Sharing out the kinetic energy in H₇⁶⁺ as a capped trigonal prism

Nuclei 1–3 (charge 1) are at height z = 0.5, 0.6 from the z axis, at azimuths 0°, 120° and 240°; nuclei 4–6 (charge 1) are at height z = −0.5, 0.6 from the z axis, at azimuths 0°, 120° and 240°; nucleus 7 (charge 1) is at (0,0,1.1). They are held fixed. An electron in ℝ³, at distances r₁, …, r₇ from them, has H = −½Δ − 1/r₁ − … − 1/r₇ in atomic units. How well do fragments of fewer than 7 nuclei bound its ground energy E from below?

Bounds are rounded outwards (lower ones down, upper ones up). Gaps, and the percentages of them closed, come from the printed bounds.

The point group C₃v makes the sites within {1–3} and {4–6} equivalent. The distances are
site | to 1 | to 2 | to 3 | to 4 | to 5 | to 6 | to 7
1 | 0 | 1.04 | 1.04 | 1 | 1.44 | 1.44 | 0.849
4 | 1 | 1.44 | 1.44 | 0 | 1.04 | 1.04 | 1.71
7 | 0.849 | 0.849 | 0.849 | 1.71 | 1.71 | 1.71 | 0

If H is an average of Hamiltonians with charges on fewer sites, E is at least the average of their ground energies, since H's ground state is a trial state for each of these fragments. If each fragment's weight is shared among its images under C₃v, it's enough to match the total charges 3 on {1–3}, 3 on {4–6} and 1 on {7}. Single atoms do best with charge 7 each and the weights 3/7, 3/7 and 1/7, which gives E ≥ −24.5. For more sites, a search with linear programs picks weights, and charges in steps of 0.5. Beyond pairs it skips some sets of sites, favouring the most spread out. Pairs are certified in spheroidal coordinates, larger fragments by Birman–Schwinger.

With nearest-neighbour pairs:
−½Δ − 3/r₁ − 4/r₄ (sites 1 apart) ≥ −11.16, weight 1/4
−½Δ − 3.5/r₁ − 4/r₄ ≥ −11.81, weight 1/2
−½Δ − 2/r₁ − 4/r₇ (sites 0.849 apart) ≥ −10.45, weight 1/4
The charges add up: (1/4)(3) + (1/2)(3.5) + (1/4)(2) = 3 on {1–3}; (1/4)(4) + (1/2)(4) = 3 on {4–6}; (1/4)(4) = 1 on {7}. So E ≥ −(1/4)(11.16) − (1/2)(11.81) − (1/4)(10.45) ≥ −11.31.

With all pairs:
−½Δ − 3.5/r₁ − 3.5/r₂ (sites 1.04 apart) ≥ −10.19, weight 1/7
−½Δ − 3.5/r₁ − 3.5/r₅ (sites 1.44 apart) ≥ −8.85, weight 4/7
−½Δ − 3.5/r₄ − 3.5/r₇ (sites 1.71 apart) ≥ −8.33, weight 2/7
The charges add up: (1/7)(7) + (4/7)(3.5) = 3 on {1–3}; (4/7)(3.5) + (2/7)(3.5) = 3 on {4–6}; (2/7)(3.5) = 1 on {7}. So E ≥ −(1/7)(10.19) − (4/7)(8.85) − (2/7)(8.33) ≥ −8.90.

With triples:
−½Δ − 2/r₁ − 2/r₂ − 2.5/r₆ (sites 1.04, 1.44, 1.44 apart) ≥ −6.48, weight 2/9
−½Δ − 2.5/r₁ − 2.5/r₂ − 3/r₆ ≥ −8.59, weight 1/3
−½Δ − 2/r₁ − 2.5/r₅ − 2/r₇ (sites 1.44, 0.849, 1.71 apart) ≥ −6.53, weight 2/9
−½Δ − 2/r₄ − 2/r₅ − 2.5/r₇ (sites 1.04, 1.71, 1.71 apart) ≥ −6.02, weight 2/9
The charges add up: (2/9)(4) + (1/3)(5) + (2/9)(2) = 3 on {1–3}; (2/9)(2.5) + (1/3)(3) + (2/9)(2.5) + (2/9)(4) = 3 on {4–6}; (2/9)(2) + (2/9)(2.5) = 1 on {7}. So E ≥ −(2/9)(6.48) − (1/3)(8.59) − (2/9)(6.53) − (2/9)(6.02) ≥ −7.10.

With quadruples:
−½Δ − 1/r₁ − 1.5/r₂ − 1.5/r₃ − 1.5/r₄ (sites 1.04, 1.04, 1, 1.04, 1.44, 1.44 apart) ≥ −5.15, weight 1/5
−½Δ − 1.5/r₁ − 2/r₂ − 2/r₃ − 2/r₄ ≥ −7.76, weight 1/5
−½Δ − 1.5/r₁ − 2/r₂ − 1/r₄ − 2/r₆ (sites 1.04, 1, 1.44, 1.44, 1.44, 1.04 apart) ≥ −6.21, weight 1/10
−½Δ − 1.5/r₁ − 2/r₅ − 2/r₆ − 2/r₇ (sites 1.44, 1.44, 0.849, 1.04, 1.71, 1.71 apart) ≥ −6.99, weight 1/2
The charges add up: (1/5)(4) + (1/5)(5.5) + (1/10)(3.5) + (1/2)(1.5) = 3 on {1–3}; (1/5)(1.5) + (1/5)(2) + (1/10)(3) + (1/2)(4) = 3 on {4–6}; (1/2)(2) = 1 on {7}. So E ≥ −(1/5)(5.15) − (1/5)(7.76) − (1/10)(6.21) − (1/2)(6.99) ≥ −6.70.

All 7 nuclei together, with 13 Sturmian shells each, give −6.3477 ≤ E ≤ −6.3451 in 1.4 s. Gaps are measured from −6.3451.
fragments | site sets tried | lower | gap/(−E) | previous gap closed | added time
atoms | 3 | −24.5 | 286% | – | –
nearest-neighbour pairs | 2 | −11.31 | 78% | 73% | 0.2 s
all pairs | 6 | −8.90 | 40% | 49% | 0.2 s
triples | 8 | −7.10 | 12% | 70% | 12 s
quadruples | 6 | −6.70 | 5.6% | 53% | 19 s

By weight, the chosen pairs are 1.46 apart, against 1.22 over all 21 pairs. Searching again without one pair and its equivalents takes −8.90 to −9.70 for {4,7}, −9.66 for {1,5} and −9.12 for {1,2}. The pair bound lets each fragment choose its own state, with these uncertified moments:
state | ⟨−½Δ⟩ | ⟨1/r⟩ at 1–3 | ⟨1/r⟩ at 4–6 | ⟨1/r⟩ at 7
{1,2}, charges 3.5, 3.5 | 5.45 | 2.23 | – | –
{1,5}, charges 3.5, 3.5 | 5.42 | 2.04 | 2.04 | –
{4,7}, charges 3.5, 3.5 | 5.61 | – | 1.99 | 1.99
all 7 | 1.6 | 1.27 | 1.00 | 1.15
On average they pay 5.48 of kinetic energy for 14.4 of attraction, where the real state pays 1.6 for 7.9.

The nuclei repel by at least 18.22, so the −11.31 from nearest-neighbour pairs, unlike the atoms' bound, puts this geometry above −0.5, the energy of hydrogen and 6 distant bare nuclei.